Bounding H² instead of H: six Majorana fermions with six couplings

The γᵢ are Hermitian, with γᵢγⱼ + γⱼγᵢ = 2δᵢⱼ, and act on 8 states, of both fermion parities. A string is a Hermitian product such as iγ₁γ₂, and squares to 1. Enclose the lowest eigenvalue E₀ of
  (a) H = 4iγ₁γ₅ − 3iγ₃γ₄ + γ₁γ₂γ₃γ₅ − 4γ₁γ₂γ₃γ₆ + 4γ₁γ₄γ₅γ₆ − 4γ₂γ₄γ₅γ₆
  (b) H = −iγ₁γ₅ + 2iγ₃γ₄ − 2γ₁γ₂γ₃γ₅ + γ₁γ₂γ₃γ₆ + 2γ₁γ₄γ₅γ₆ + 2γ₂γ₄γ₅γ₆
  (c) H = −2iγ₁γ₅ + iγ₃γ₄ − 2γ₁γ₂γ₃γ₅ − γ₁γ₂γ₃γ₆ + 3γ₁γ₄γ₅γ₆ − γ₂γ₄γ₅γ₆

Bounds are rounded outwards (lower ones down, upper ones up). Percentages come from the rounded numbers as printed.

(a) A sum Σ aP of mutually anticommuting strings squares to Σ a², so it is at least −√(Σ a²). Splitting the terms into such groups,
  −3iγ₃γ₄ + 4γ₁γ₄γ₅γ₆ − 4γ₂γ₄γ₅γ₆ ≥ −√(9 + 16 + 16) = −√41
  4iγ₁γ₅ − 4γ₁γ₂γ₃γ₆ ≥ −√(16 + 16) = −4√2
  γ₁γ₂γ₃γ₅ ≥ −1
and E₀ ≥ −1 − 4√2 − √41 ≥ −13.0600.

In H², only commuting pairs leave cross terms:
  2(4iγ₁γ₅)(−3iγ₃γ₄) = 24γ₁γ₃γ₄γ₅
  2(4iγ₁γ₅)(γ₁γ₂γ₃γ₅) = −8iγ₂γ₃
  2(4iγ₁γ₅)(4γ₁γ₄γ₅γ₆) = 32iγ₄γ₆
  2(γ₁γ₂γ₃γ₅)(4γ₁γ₄γ₅γ₆) = 8γ₂γ₃γ₄γ₆
  2(γ₁γ₂γ₃γ₅)(−4γ₂γ₄γ₅γ₆) = 8γ₁γ₃γ₄γ₆
  2(−4γ₁γ₂γ₃γ₆)(4γ₁γ₄γ₅γ₆) = 32γ₂γ₃γ₄γ₅
  2(−4γ₁γ₂γ₃γ₆)(−4γ₂γ₄γ₅γ₆) = 32γ₁γ₃γ₄γ₅
So H² = 74 + 56γ₁γ₃γ₄γ₅ − 8iγ₂γ₃ + 32iγ₄γ₆ + 8γ₂γ₃γ₄γ₆ + 8γ₁γ₃γ₄γ₆ + 32γ₂γ₃γ₄γ₅.

Grouping again,
  56γ₁γ₃γ₄γ₅ + 32γ₂γ₃γ₄γ₅ + 32iγ₄γ₆ ≤ √(3136 + 1024 + 1024) = 72
  8γ₁γ₃γ₄γ₆ + 8γ₂γ₃γ₄γ₆ ≤ √(64 + 64) = 8√2
  −8iγ₂γ₃ ≤ 8
Thus H² ≤ 154 + 8√2 and E₀ ≥ −12.8575.

For an upper bound, start from the state with iγ₂γ₃ = iγ₁γ₅ = −1, iγ₄γ₆ = 1. With c = cos θ and s = sin θ, U = exp(iθG/2) has U†PU = cP + i·sPG if P anticommutes with G. Apply U in turn for
  G = iγ₅γ₆, c₁ = 4/5, s₁ = −3/5
  G = γ₁γ₂γ₄γ₅, c₂ = 21/29, s₂ = 20/29
  G = γ₁γ₂γ₄γ₆, c₃ = 40/41, s₃ = 9/41
Only products of the fixed strings have nonzero means in the starting state, so ⟨iγ₁γ₅⟩ = −c₁c₃ − s₁s₂s₃ = −20/29, ⟨iγ₃γ₄⟩ = c₁s₂c₃ + s₁s₃ = 2417/5945, ⟨γ₁γ₂γ₃γ₅⟩ = −c₁c₂ = −84/145, ⟨γ₁γ₂γ₃γ₆⟩ = −s₁c₃ + c₁s₂s₃ = 840/1189, ⟨γ₁γ₄γ₅γ₆⟩ = −c₂c₃ = −840/1189, ⟨γ₂γ₄γ₅γ₆⟩ = −s₁s₂c₃ + c₁s₃ = 84/145. This gives ⟨H⟩ = 4·(−20/29) − 3·(2417/5945) − 84/145 − 4·(840/1189) + 4·(−840/1189) − 4·(84/145) ≤ −12.5266.

Hence −12.8575 ≤ E₀ ≤ −12.5266, a gap of 2.6% of the trial energy's depth below the spectrum's mean (at 0). Numerically (uncertified) E₀ ≈ −12.5524, so the lower bound has 92% of the slack.

(b) Grouping the terms,
  2iγ₃γ₄ + 2γ₁γ₄γ₅γ₆ + 2γ₂γ₄γ₅γ₆ ≥ −√(4 + 4 + 4) = −2√3
  −2γ₁γ₂γ₃γ₅ + γ₁γ₂γ₃γ₆ ≥ −√(4 + 1) = −√5
  −iγ₁γ₅ ≥ −1
and E₀ ≥ −1 − 2√3 − √5 ≥ −6.7002.

The cross terms are
  2(−iγ₁γ₅)(2iγ₃γ₄) = 4γ₁γ₃γ₄γ₅
  2(−iγ₁γ₅)(−2γ₁γ₂γ₃γ₅) = −4iγ₂γ₃
  2(−iγ₁γ₅)(2γ₁γ₄γ₅γ₆) = −4iγ₄γ₆
  2(−2γ₁γ₂γ₃γ₅)(2γ₁γ₄γ₅γ₆) = −8γ₂γ₃γ₄γ₆
  2(−2γ₁γ₂γ₃γ₅)(2γ₂γ₄γ₅γ₆) = 8γ₁γ₃γ₄γ₆
  2(γ₁γ₂γ₃γ₆)(2γ₁γ₄γ₅γ₆) = −4γ₂γ₃γ₄γ₅
  2(γ₁γ₂γ₃γ₆)(2γ₂γ₄γ₅γ₆) = 4γ₁γ₃γ₄γ₅
So H² = 18 + 8γ₁γ₃γ₄γ₅ − 4iγ₂γ₃ − 4iγ₄γ₆ − 8γ₂γ₃γ₄γ₆ + 8γ₁γ₃γ₄γ₆ − 4γ₂γ₃γ₄γ₅.

Grouping again,
  −4iγ₂γ₃ + 8γ₁γ₃γ₄γ₅ + 8γ₁γ₃γ₄γ₆ ≤ √(16 + 64 + 64) = 12
  −4γ₂γ₃γ₄γ₅ − 8γ₂γ₃γ₄γ₆ ≤ √(16 + 64) = 4√5
  −4iγ₄γ₆ ≤ 4
Thus H² ≤ 34 + 4√5 and E₀ ≥ −6.5532.

For an upper bound, start from the state with iγ₂γ₃ = iγ₄γ₆ = −1, iγ₁γ₅ = 1. Apply U in turn for
  G = iγ₁γ₂, c₁ = 4/5, s₁ = 3/5
  G = γ₁γ₃γ₅γ₆, c₂ = 15/17, s₂ = 8/17
Then ⟨iγ₁γ₅⟩ = c₁ = 4/5, ⟨iγ₃γ₄⟩ = −c₁s₂ = −32/85, ⟨γ₁γ₂γ₃γ₅⟩ = c₂ = 15/17, ⟨γ₁γ₂γ₃γ₆⟩ = −s₁s₂ = −24/85, ⟨γ₁γ₄γ₅γ₆⟩ = −c₁c₂ = −12/17, ⟨γ₂γ₄γ₅γ₆⟩ = −s₁ = −3/5. This gives ⟨H⟩ = −4/5 + 2·(−32/85) − 2·(15/17) − 24/85 + 2·(−12/17) + 2·(−3/5) = −528/85 ≤ −6.2117.

Hence −6.5532 ≤ E₀ ≤ −6.2117, a gap of 5.5% of the trial energy's depth below the spectrum's mean (at 0). Numerically E₀ ≈ −6.2426, so the lower bound has 91% of the slack.

(c) Grouping the terms,
  iγ₃γ₄ + 3γ₁γ₄γ₅γ₆ − γ₂γ₄γ₅γ₆ ≥ −√(1 + 9 + 1) = −√11
  −2γ₁γ₂γ₃γ₅ − γ₁γ₂γ₃γ₆ ≥ −√(4 + 1) = −√5
  −2iγ₁γ₅ ≥ −2
and E₀ ≥ −2 − √5 − √11 ≥ −7.5527.

The cross terms are
  2(−2iγ₁γ₅)(iγ₃γ₄) = 4γ₁γ₃γ₄γ₅
  2(−2iγ₁γ₅)(−2γ₁γ₂γ₃γ₅) = −8iγ₂γ₃
  2(−2iγ₁γ₅)(3γ₁γ₄γ₅γ₆) = −12iγ₄γ₆
  2(−2γ₁γ₂γ₃γ₅)(3γ₁γ₄γ₅γ₆) = −12γ₂γ₃γ₄γ₆
  2(−2γ₁γ₂γ₃γ₅)(−γ₂γ₄γ₅γ₆) = −4γ₁γ₃γ₄γ₆
  2(−γ₁γ₂γ₃γ₆)(3γ₁γ₄γ₅γ₆) = 6γ₂γ₃γ₄γ₅
  2(−γ₁γ₂γ₃γ₆)(−γ₂γ₄γ₅γ₆) = 2γ₁γ₃γ₄γ₅
So H² = 20 + 6γ₁γ₃γ₄γ₅ − 8iγ₂γ₃ − 12iγ₄γ₆ − 12γ₂γ₃γ₄γ₆ − 4γ₁γ₃γ₄γ₆ + 6γ₂γ₃γ₄γ₅.

Grouping again,
  6γ₁γ₃γ₄γ₅ + 6γ₂γ₃γ₄γ₅ − 12iγ₄γ₆ ≤ √(36 + 36 + 144) = 6√6
  −4γ₁γ₃γ₄γ₆ − 12γ₂γ₃γ₄γ₆ ≤ √(16 + 144) = 4√10
  −8iγ₂γ₃ ≤ 8
Thus H² ≤ 28 + 6√6 + 4√10 and E₀ ≥ −7.4395.

For an upper bound, start from the state with iγ₂γ₃ = iγ₄γ₆ = −1, iγ₁γ₅ = 1. Apply U in turn for
  G = iγ₅γ₆, c₁ = 24/25, s₁ = 7/25
  G = γ₁γ₂γ₄γ₅, c₂ = 24/25, s₂ = 7/25
Then ⟨iγ₁γ₅⟩ = c₁ = 24/25, ⟨iγ₃γ₄⟩ = −c₁s₂ = −168/625, ⟨γ₁γ₂γ₃γ₅⟩ = c₁c₂ = 576/625, ⟨γ₁γ₂γ₃γ₆⟩ = s₁ = 7/25, ⟨γ₁γ₄γ₅γ₆⟩ = −c₂ = −24/25, ⟨γ₂γ₄γ₅γ₆⟩ = s₁s₂ = 49/625. This gives ⟨H⟩ = −2·(24/25) − 168/625 − 2·(576/625) − 7/25 + 3·(−24/25) − 49/625 = −7.2704.

Hence −7.4395 ≤ E₀ ≤ −7.2704, a gap of 2.3% of the trial energy's depth below the spectrum's mean (at 0). Numerically E₀ ≈ −7.3368, so the lower bound has 61% of the slack.